Three-index conditions on a few orbitals: singlet H₃SiB, (4e, 5o)

The model geometry, chosen for the singlet, is C3v, with these bond lengths in Å: B–Si 2.13; each Si–H 1.50. Angle: H1–Si–H2 109°. H is the Coulomb Hamiltonian of 4 electrons in the 5 natural orbitals of a ¹A′ CASSCF/cc-pVDZ solution, with 9 inner orbitals (7 a′, 2 a″) kept full. This finite model is defined by its integrals in double precision, and its lower bounds say nothing about the continuum.

Orbitals (Cs labels; main atomic weights):
1 (a′): σ(B–Si); Si 3p 36%, B 2p 33%
2 (a′): on B; B 2s 70%, B 2p 29%
3 (a′), 4 (a″): B 2p
5 (a′): σ*(B–Si); B 2p 34%, Si 3p 30%, Si 3s 17%

The determinant Φ with occupations |22000⟩ lies at −315.2078 hartree. E is H's lowest singlet eigenvalue, in millihartree (mEh) from there, and −E will be called the correlation energy. On which orbitals must T1 and T2′ be imposed to mend the DQG lower bound?

Energy bounds are rounded outwards (lower ones down, upper ones up). The gaps and percentages that follow come from the printed numbers.

⟨H⟩ is linear in the one- and two-electron density matrices (the moments), so its minimum under conditions that every state obeys is a lower bound, here certified in interval arithmetic. The minimizing moments are called the optimum. With annihilators a, occupations n = a†a and their total N, ⟨B†B⟩ ≥ 0 for any linear combination B of monomials aa (D), a†a† (Q) or a†a (G). For aaa (T1) or a†aa (T2), the three-electron terms cancel in ⟨B†B + BB†⟩ ≥ 0. T2′ is ⟨B†B + CC†⟩ ≥ 0, where C is of type a†aa and B adds single annihilators to it. The moments are spin-invariant, and obey the sum rules ⟨X(N − 4)⟩ = ⟨XS_z⟩ = 0 for X = 1 or a†a.

Full CI (30 ¹A′ functions) gives a state Ψ with the leading weights |22000⟩ 0.914, |20200⟩ 0.037, |20020⟩ 0.037, |02002⟩ 0.0087, |11002⟩ 0.00092, |20002⟩ 0.00039 and occupations 1.979, 1.848, 0.076, 0.076, 0.022. Ψ proves E ≤ −51.8778 and is numerically exact, so a lower bound's gap to that is its own slack. DQG gives E ≥ −53.858 in 0.06 s, a gap of 1.9802 mEh, or 3.8% of the correlation energy.

Restricted to k orbitals, T1 and T2′ are matrices with one row for each operator, or k(2k² − k + 1) spin-adapted rows. The DQG optimum, with (uncertified) occupations 1.972, 1.842, 0.080, 0.080, 0.025, violates them by over 10⁻⁵ on 6 of the 10 pairs, 10 of the 10 triples and 5 of the 5 quadruples of orbitals. An eigenvalue is the least value of a condition's mean square over B with coefficients of norm 1. Each line below adds the conditions on one of the most violated sets to DQG, or on all sets of a size at once, as separate matrices.
orbitals | rows | lowest eigenvalue | E ≥ | DQG gap closed
{2,5} | 14 | −0.0012 | −53.667 | 9.6%
{3,5} | 14 | −0.00029 | −53.857 | 0.1%
{1,2,5} | 48 | −0.0053 | −52.131 | 87%
{1,2,3} | 48 | −0.0023 | −53.793 | 3.3%
{1,2,4} | 48 | −0.0022 | −53.793 | 3.3%
{1,2,3,4} | 116 | −0.0096 | −52.804 | 53%
{1,2,3,5} | 116 | −0.0055 | −52.091 | 89%
{1,2,4,5} | 116 | −0.0055 | −52.091 | 89%
{2,3,4,5} | 116 | −0.0026 | −53.323 | 27%
all pairs | 140 | – | −53.628 | 12%
all triples | 480 | – | −52.117 | 88%
all quadruples | 580 | – | −51.9744 | 95%

Now grow the best of those quadruples, 1 [σ(B–Si)], 2 [on B], 3 [B 2p] and 5 [σ*(B–Si)], by adding each time the orbital that exposes the lowest eigenvalue. The DQG optimum violates T1 on the set. Take B₁ = a₅↑a₂↓a₂↑ and B₂ = a₅↑a₁↓a₁↑ (braces are anticommutators).
rounded mean of | Ψ | DQG
{B₁†, B₁} = n₂↑n₂↓n₅↑ + (1−n₂↑)(1−n₂↓)(1−n₅↑) = 1 − n₂↑ − n₂↓ − n₅↑ + n₂↑n₂↓ + n₂↑n₅↑ + n₂↓n₅↑ | 0.0830 | 0.0758
{B₂†, B₂} = n₁↑n₁↓n₅↑ + (1−n₁↑)(1−n₁↓)(1−n₅↑) | 0.0008 | 0.0002
{B₁†, B₂} = [n₅↑ + (1−n₅↑)]a†₂↑a†₂↓a₁↓a₁↑ = a†₂↑a†₂↓a₁↓a₁↑ | 0.0070 | 0.0105
In the last column the cross term's size exceeds the Cauchy–Schwarz limit √(0.0758×0.0002) = 0.0039. For B = B₁ − 5B₂, ⟨B†B + BB†⟩ = 0.0758 + 25×0.0002 − 10×0.0105 = −0.0242, against 0.0330 in Ψ.
The DQG optimum violates T2′ on the set. Take B₁ = a†₂↓a₂↑a₁↓ and B₂ = a†₂↓a₅↑a₁↓.
rounded mean of | Ψ | DQG
{B₁†, B₁} = n₁↓n₂↑(1−n₂↓) + (1−n₁↓)(1−n₂↑)n₂↓ = n₂↓ + n₁↓n₂↑ − n₁↓n₂↓ − n₂↑n₂↓ | 0.0011 | 0.0034
{B₂†, B₂} = n₁↓(1−n₂↓)n₅↑ + (1−n₁↓)n₂↓(1−n₅↑) | 0.0013 | 0.0002
{B₁†, B₂} = [n₁↓(1−n₂↓) − (1−n₁↓)n₂↓]a†₂↑a₅↑ = (n₁↓ − n₂↓)a†₂↑a₅↑ | 0.0001 | −0.0033
In the last column the cross term's size exceeds the Cauchy–Schwarz limit √(0.0034×0.0002) = 0.0008. For B = B₁ + B₂, ⟨B†B + BB†⟩ = 0.0034 + 0.0002 − 2×0.0033 = −0.0030, against 0.0026 in Ψ. With 116 rows on {1,2,3,5} (0.2 s), E ≥ −52.091: 89% of the DQG gap is closed.

Orbital 4 [B 2p] comes last. The previous optimum violates T1 on the enlarged set. Take B₁ = a₄↓a₄↑a₃↑, B₂ = a₃↑a₂↓a₂↑, B₃ = a₃↑a₂↑a₁↓ and B₄ = a₃↑a₂↓a₁↑.
rounded mean of | Ψ | optimum
{B₁†, B₁} = n₃↑n₄↑n₄↓ + (1−n₃↑)(1−n₄↑)(1−n₄↓) = 1 − n₃↑ − n₄↑ − n₄↓ + n₃↑n₄↑ + n₃↑n₄↓ + n₄↑n₄↓ | 0.92449 | 0.92345
{B₂†, B₂} = n₂↑n₂↓n₃↑ + (1−n₂↑)(1−n₂↓)(1−n₃↑) | 0.03806 | 0.03880
{B₃†, B₃} = n₁↓n₂↑n₃↑ + (1−n₁↓)(1−n₂↑)(1−n₃↑) | 0.00092 | 0.00240
{B₄†, B₄} = n₁↑n₂↓n₃↑ + (1−n₁↑)(1−n₂↓)(1−n₃↑) | 0.00092 | 0.00239
{B₁†, B₂} = [n₃↑ + (1−n₃↑)]a†₄↑a†₄↓a₂↓a₂↑ = a†₄↑a†₄↓a₂↓a₂↑ | −0.18606 | −0.18701
{B₁†, B₃} = [n₃↑ + (1−n₃↑)]a†₄↑a†₄↓a₂↑a₁↓ = a†₄↑a†₄↓a₂↑a₁↓ | −0.00604 | −0.00620
{B₁†, B₄} = [n₃↑ + (1−n₃↑)]a†₄↑a†₄↓a₂↓a₁↑ = a†₄↑a†₄↓a₂↓a₁↑ | 0.00604 | 0.00620
{B₂†, B₃} = −[n₂↑n₃↑ − (1−n₂↑)(1−n₃↑)]a†₂↓a₁↓ = (1 − n₂↑ − n₃↑)a†₂↓a₁↓ | 0.00063 | −0.00014
{B₂†, B₄} = [n₂↓n₃↑ − (1−n₂↓)(1−n₃↑)]a†₂↑a₁↑ = −(1 − n₂↓ − n₃↑)a†₂↑a₁↑ | −0.00063 | 0.00014
{B₃†, B₄} = [n₃↑ + (1−n₃↑)]a†₁↓a†₂↑a₂↓a₁↑ = a†₁↓a†₂↑a₂↓a₁↑ | −0.00053 | −0.00051
For B = B₁ + 5B₂ + 2B₃ − 2B₄, the last column gives ⟨B†B + BB†⟩ = 0.92345 + 25×0.03880 + 4×0.00240 + 4×0.00239 − 10×0.18701 − 4×0.00620 − 4×0.00620 − 20×0.00014 − 20×0.00014 + 8×0.00051 = −0.00861, against 0.00387 in Ψ.
The previous optimum violates T2′ on the enlarged set. Take B₁ = a†₂↓a₄↑a₃↑, B₂ = a†₄↓a₃↑a₁↑, B₃ = a†₃↓a₄↑a₂↑ and B₄ = a†₃↓a₄↑a₁↑, with {B₂†, B₃} = 0.
rounded mean of | Ψ | optimum
{B₁†, B₁} = (1−n₂↓)n₃↑n₄↑ + n₂↓(1−n₃↑)(1−n₄↑) = n₂↓ − n₂↓n₃↑ − n₂↓n₄↑ + n₃↑n₄↑ | 0.92365 | 0.92286
{B₂†, B₂} = n₁↑n₃↑(1−n₄↓) + (1−n₁↑)(1−n₃↑)n₄↓ | 0.03775 | 0.03899
{B₃†, B₃} = n₂↑(1−n₃↓)n₄↑ + (1−n₂↑)n₃↓(1−n₄↑) | 0.03775 | 0.03777
{B₄†, B₄} = n₁↑(1−n₃↓)n₄↑ + (1−n₁↑)n₃↓(1−n₄↑) | 0.03775 | 0.03727
{B₁†, B₂} = [n₃↑ + (1−n₃↑)]a†₄↑a†₄↓a₂↓a₁↑ = a†₄↑a†₄↓a₂↓a₁↑ | 0.00604 | 0.00620
{B₁†, B₃} = −[n₄↑ + (1−n₄↑)]a†₃↑a†₃↓a₂↓a₂↑ = −a†₃↑a†₃↓a₂↓a₂↑ | 0.18606 | 0.18612
{B₁†, B₄} = −[n₄↑ + (1−n₄↑)]a†₃↑a†₃↓a₂↓a₁↑ = −a†₃↑a†₃↓a₂↓a₁↑ | −0.00604 | −0.00691
{B₂†, B₄} = −[n₁↑ + (1−n₁↑)]a†₃↑a†₃↓a₄↓a₄↑ = −a†₃↑a†₃↓a₄↓a₄↑ | −0.03775 | −0.03779
{B₃†, B₄} = [(1−n₃↓)n₄↑ − n₃↓(1−n₄↑)]a†₂↑a₁↑ = −(n₃↓ − n₄↑)a†₂↑a₁↑ | 0.00000 | −0.00080
For B = B₁ − 3B₂ − 5B₃ − 3B₄, the last column gives ⟨B†B + BB†⟩ = 0.92286 + 9×0.03899 + 25×0.03777 + 9×0.03727 − 6×0.00620 − 10×0.18612 + 6×0.00691 − 18×0.03779 − 30×0.00080 = −0.00771, against 0.00680 in Ψ. With 230 rows on {1,2,3,4,5} (0.3 s), E ≥ −51.8785: 99.96% of the DQG gap is closed, and 0.0007 mEh (0.0013% of the correlation energy) is left.

Leaving one orbital out loses part of the full gain, from DQG to T1 and T2′ on all orbitals:
orbital | occupation in Ψ | E ≥ | share of the full gain lost
1 [σ(B–Si)] | 1.979 | −53.323 | 73%
2 [on B] | 1.848 | −53.531 | 83%
3 [B 2p] | 0.076 | −52.091 | 11%
4 [B 2p] | 0.076 | −52.091 | 11%
5 [σ*(B–Si)] | 0.022 | −52.804 | 47%

So 4 of the 5 orbitals, with 50% of the rows, bring 89% of what all 5 gain.